Testing eleven moments of four fermion modes

The c are fermion operators, and n = c†c. Does any state have these means?
  (a) ⟨n₁⟩ = 0.85, ⟨n₂⟩ = 0.15, ⟨n₃⟩ = 0.9, ⟨n₄⟩ = 0.1, ⟨n₁n₂⟩ = 0.05, ⟨n₁n₃⟩ = 0.8, ⟨n₂n₃⟩ = 0.05, ⟨n₁c†₂c₄⟩ = 0, ⟨n₄c†₁c₃⟩ = 0, ⟨n₄c†₂c₃⟩ = 0.05, ⟨c†₁c†₂c₄c₃⟩ = 0.05
  (b) ⟨n₁⟩ = 0.6, ⟨n₂⟩ = 0.6, ⟨n₃⟩ = 0.6, ⟨n₄⟩ = 0.2, ⟨n₁n₂⟩ = 0.5, ⟨n₁n₃⟩ = 0.1, ⟨n₂n₃⟩ = 0.4, ⟨n₁c†₂c₄⟩ = 0.2, ⟨n₄c†₁c₃⟩ = −0.3, ⟨n₄c†₂c₃⟩ = −0.2, ⟨c†₁c†₂c₄c₃⟩ = −0.3
  (c) ⟨n₁⟩ = 0.65, ⟨n₂⟩ = 0.3, ⟨n₃⟩ = 0.75, ⟨n₄⟩ = 0.4, ⟨n₁n₂⟩ = 0.05, ⟨n₁n₃⟩ = 0.45, ⟨n₂n₃⟩ = 0.2, ⟨n₁c†₂c₄⟩ = −0.15, ⟨n₄c†₁c₃⟩ = −0.1, ⟨n₄c†₂c₃⟩ = 0.3, ⟨c†₁c†₂c₄c₃⟩ = −0.2
  (d) ⟨n₁⟩ = 0.36, ⟨n₂⟩ = 0.66, ⟨n₃⟩ = 0.64, ⟨n₄⟩ = 0.34, ⟨n₁n₂⟩ = 0.02, ⟨n₁n₃⟩ = 0.32, ⟨n₂n₃⟩ = 0.32, ⟨n₁c†₂c₄⟩ = 0.02, ⟨n₄c†₁c₃⟩ = 0, ⟨n₄c†₂c₃⟩ = 0, ⟨c†₁c†₂c₄c₃⟩ = 0

(a) For A = x₁·n₁c₄ + x₂·n₂c₃ + x₃·c†₃c₂c₁ + x₄·n₄c₂ with real x, every state has ⟨A†A + AA†⟩ = xᵀMx ≥ 0 (the T2 condition). Here Mᵢⱼ is the real part of ⟨Oᵢ†Oⱼ + OⱼOᵢ†⟩, for the operators O in A. The given means are real, so the adjoint of each operator has the same mean:
  M₁₁ = ⟨n₁⟩; M₁₂ = 0; M₁₃ = ⟨c†₁c†₂c₄c₃⟩; M₁₄ = −⟨n₁c†₂c₄⟩
  M₂₂ = ⟨n₂⟩; M₂₃ = 0; M₂₄ = −⟨n₄c†₂c₃⟩
  M₃₃ = ⟨n₃⟩ + ⟨n₁n₂⟩ − ⟨n₁n₃⟩ − ⟨n₂n₃⟩; M₃₄ = −⟨n₄c†₁c₃⟩
  M₄₄ = ⟨n₄⟩
With the given numbers, M = [[0.85, 0, 0.05, 0], [0, 0.15, 0, −0.05], [0.05, 0, 0.1, 0], [0, −0.05, 0, 0.1]]. No principal 2 × 2 minor is negative. Completing squares,
  20xᵀMx = (1/2)(x₁ + 2x₃)² + (33/2)x₁² + (1/2)(−x₂ + 2x₄)² + (5/2)x₂².

No square has a negative coefficient, which proves nothing by itself. But the means are those of |1100⟩ + 4|1010⟩ + |0110⟩ + |0101⟩ + |0011⟩ (created in the order of the modes), of squared norm 20.

(b) With the given numbers, M = [[0.6, 0, −0.3, −0.2], [0, 0.6, 0, 0.2], [−0.3, 0, 0.6, 0.3], [−0.2, 0.2, 0.3, 0.2]]. Completing squares,
  10xᵀMx = (2/3)(3x₂ + x₄)² + (3/2)(−x₁ + 2x₃ + x₄)² + (1/18)(9x₁ − x₄)² − (2/9)x₄².

The squared forms are independent, so a negative coefficient makes xᵀMx negative for some x, and no state has these means. For example, A = n₂c₃ − 4n₄c₂ + 2c†₃c₂c₁ demands ⟨n₂⟩ + 4⟨n₃⟩ + 16⟨n₄⟩ + 4⟨n₁n₂⟩ − 4⟨n₁n₃⟩ − 4⟨n₂n₃⟩ + 16⟨n₄c†₁c₃⟩ + 8⟨n₄c†₂c₃⟩ ≥ 0, but 0.6 + 4·0.6 + 16·0.2 + 4·0.5 − 4·0.1 − 4·0.4 + 16·(−0.3) + 8·(−0.2) = −0.2.

(c) With the given numbers, M = [[0.65, 0, −0.2, 0.15], [0, 0.3, 0, −0.3], [−0.2, 0, 0.15, 0.1], [0.15, −0.3, 0.1, 0.4]]. Completing squares,
  20xᵀMx = 6(x₂ − x₄)² + (1/2)(3x₁ + 2x₃ + 2x₄)² + (−7x₁ + x₃)² − (81/2)x₁².

No state has these means: A = n₁c₄ − n₂c₃ − n₄c₂ + 2c†₃c₂c₁ demands ⟨n₁⟩ + ⟨n₂⟩ + 4⟨n₃⟩ + ⟨n₄⟩ + 4⟨n₁n₂⟩ − 4⟨n₁n₃⟩ − 4⟨n₂n₃⟩ + 2⟨n₁c†₂c₄⟩ + 4⟨n₄c†₁c₃⟩ − 2⟨n₄c†₂c₃⟩ + 4⟨c†₁c†₂c₄c₃⟩ ≥ 0, but 0.65 + 0.3 + 4·0.75 + 0.4 + 4·0.05 − 4·0.45 − 4·0.2 + 2·(−0.15) + 4·(−0.1) − 2·0.3 + 4·(−0.2) = −0.15.

(d) With the given numbers, M = [[0.36, 0, 0, −0.02], [0, 0.66, 0, 0], [0, 0, 0.02, 0], [−0.02, 0, 0, 0.34]]. Completing squares,
  50xᵀMx = 33x₂² + x₃² + (1/17)(−x₁ + 17x₄)² + (305/17)x₁².

The means pass, and are those of |1100⟩ + 4|1010⟩ + |1001⟩ + 4|0110⟩ + 4|0101⟩, of squared norm 50.